Local energies of the spin-1 XX asymmetric sawtooth chain

Each cell n ∈ ℤ has spins aₙ and bₙ of length 1 (ħ = 1), and

H = Σₙ [aˣₙbˣₙ + aʸₙbʸₙ + 0.5 (bˣₙaˣₙ₊₁ + bʸₙaʸₙ₊₁) − (aˣₙaˣₙ₊₁ + aʸₙaʸₙ₊₁)].

Bound the ground-state energy per cell, e, by Barta's inequality with Jastrow functions.

Bounds are rounded outwards (lower ones down, upper ones and ⟨H⟩ up), but a fraction's decimal after ≈ is rounded to the nearest. Gaps come from the printed bounds.

Turning every aₙ by π about z leaves no positive off-diagonal element. The ground state is then nonnegative, so for any ψ > 0, e is an average of the local energy Hψ/ψ per cell over configurations, and at least its minimum. For spins of length s and z component m, put ψ = φ Π √binomial(2s, s + m). A step from m to m ± 1 then contributes s ∓ m in place of a square root. A pattern lists the sites in the order a₁, b₁, a₂, … and repeats. In patterns, +, 0 and − are m = 1, 0 and −1.

For φ = 1 the local energy is 0 on ++, −1.5 on +0, −3 on +−, −2.5 on 0+, −3.5 on ++−+, −3.75 on +0−+ and −4 on +−−+, and a search of all patterns finds nothing lower than −4.

For φ = Πₙ u^((aᶻₙ)²), lowering aᶻₙ and raising bᶻₙ multiplies φ by u^(−2aᶻₙ + 1); lowering bᶻₙ and raising aᶻₙ₊₁, by u^(2aᶻₙ₊₁ + 1); lowering aᶻₙ and raising aᶻₙ₊₁, by u^(−2aᶻₙ + 2aᶻₙ₊₁ + 2) (with the values before the move).

pattern | local energy | at u = 7/6
++ | 0 | 0.0000
+0 | −1.5u⁻¹ | −1.2857
+− | −3u⁻¹ | −2.5714
0+ | −1.5u − u² | −3.1111
+−0− | −1 − 1.5u⁻¹ − 0.75u | −3.1607
+−−+ | −2(u⁻² + u⁻¹) | −3.1837

Each piece of the local energy depends on at most three consecutive spins, so a configuration is a path through overlapping words, and the lowest is a cycle. The table shows a few, including the lowest from a search of them all, the pattern +−−+, so e ≥ −156/49 ≈ −3.1837.

For φ = Πₙ u^((aᶻₙ)²) v^(aᶻₙbᶻₙ), lowering aᶻₙ and raising bᶻₙ multiplies φ by u^(−2aᶻₙ + 1) v^(aᶻₙ − bᶻₙ − 1); lowering bᶻₙ and raising aᶻₙ₊₁, by u^(2aᶻₙ₊₁ + 1) v^(−aᶻₙ + bᶻₙ₊₁); lowering aᶻₙ and raising aᶻₙ₊₁, by u^(−2aᶻₙ + 2aᶻₙ₊₁ + 2) v^(−bᶻₙ + bᶻₙ₊₁).

pattern | local energy | at u = 10/9, v = 21/23
++ | 0 | 0.0000
+0 | −u⁻¹ − 0.5u⁻¹v | −1.3109
+− | −2u⁻¹v − u⁻¹v² | −2.3938
0+ | −u − 0.5uv − u² | −2.8529
00 | −uv⁻¹ − 0.5u − u² | −3.0071
++−− | −2u⁻²v⁻² − u⁻¹v⁻² | −3.0229
+0−0 | −2u⁻² − 0.5u⁻¹v⁻¹ − u⁻¹ | −3.0129
+−0− | −1 − 1.5u⁻¹v − 0.5u − 0.25uv² | −3.0197
+−−+ | −2(u⁻²v² + u⁻¹v) | −2.9940

With words of four spins, the search finds no cycle below the pattern ++−−, so e ≥ −529/175 ≈ −3.0229.

A matrix-product state of bond dimension 32 gives e ≤ −2.684. Each row below optimizes one factor for every product of z components of its type and of even degree. Distances count places in the order above. The factors printed above were simplified, so a row of the same type can do better. A gap is the distance to −2.684 as a fraction of |e| ≈ 2.684.

products | factors | e ≥ | gap | some lowest patterns | ⟨H⟩ in ψ | time
one site | 2 | −3.148 | 17% | 00, +−−+, 0+−+ | −2.455 | 0.01 s
pairs, distance ≤ 1 | 4 | −3.012 | 12% | 00, ++−−, +0−0 | −2.517 | 0.02 s
pairs, distance ≤ 2 | 6 | −2.815 | 4.9% | 00, +−+−−0, +−+−−+−+ | −2.616 | 0.06 s
pairs, distance ≤ 3 | 8 | −2.810 | 4.7% | 00, 0+0−, ++00−− | −2.621 | 0.3 s
degree ≤ 4, distance ≤ 1 | 6 | −3.007 | 12% | 00, ++−−, +0−0 | −2.515 | 0.03 s
degree ≤ 4, distance ≤ 2 | 16 | −2.806 | 4.5% | 00, 0+0−, +++−−− | −2.616 | 0.3 s

So local energies and that state give −2.806 ≤ e ≤ −2.684. The lower bound comes from the optimized factors of the row “degree ≤ 4, distance ≤ 2”, by a separate certificate that is not printed. For comparison, locally translation-invariant density matrices on six spins give e ≥ −2.765 (1 s), a gap of 0.081, which is 1.5 times narrower than the 0.122 of local energies. Altogether, with those density matrices, −2.765 ≤ e ≤ −2.684.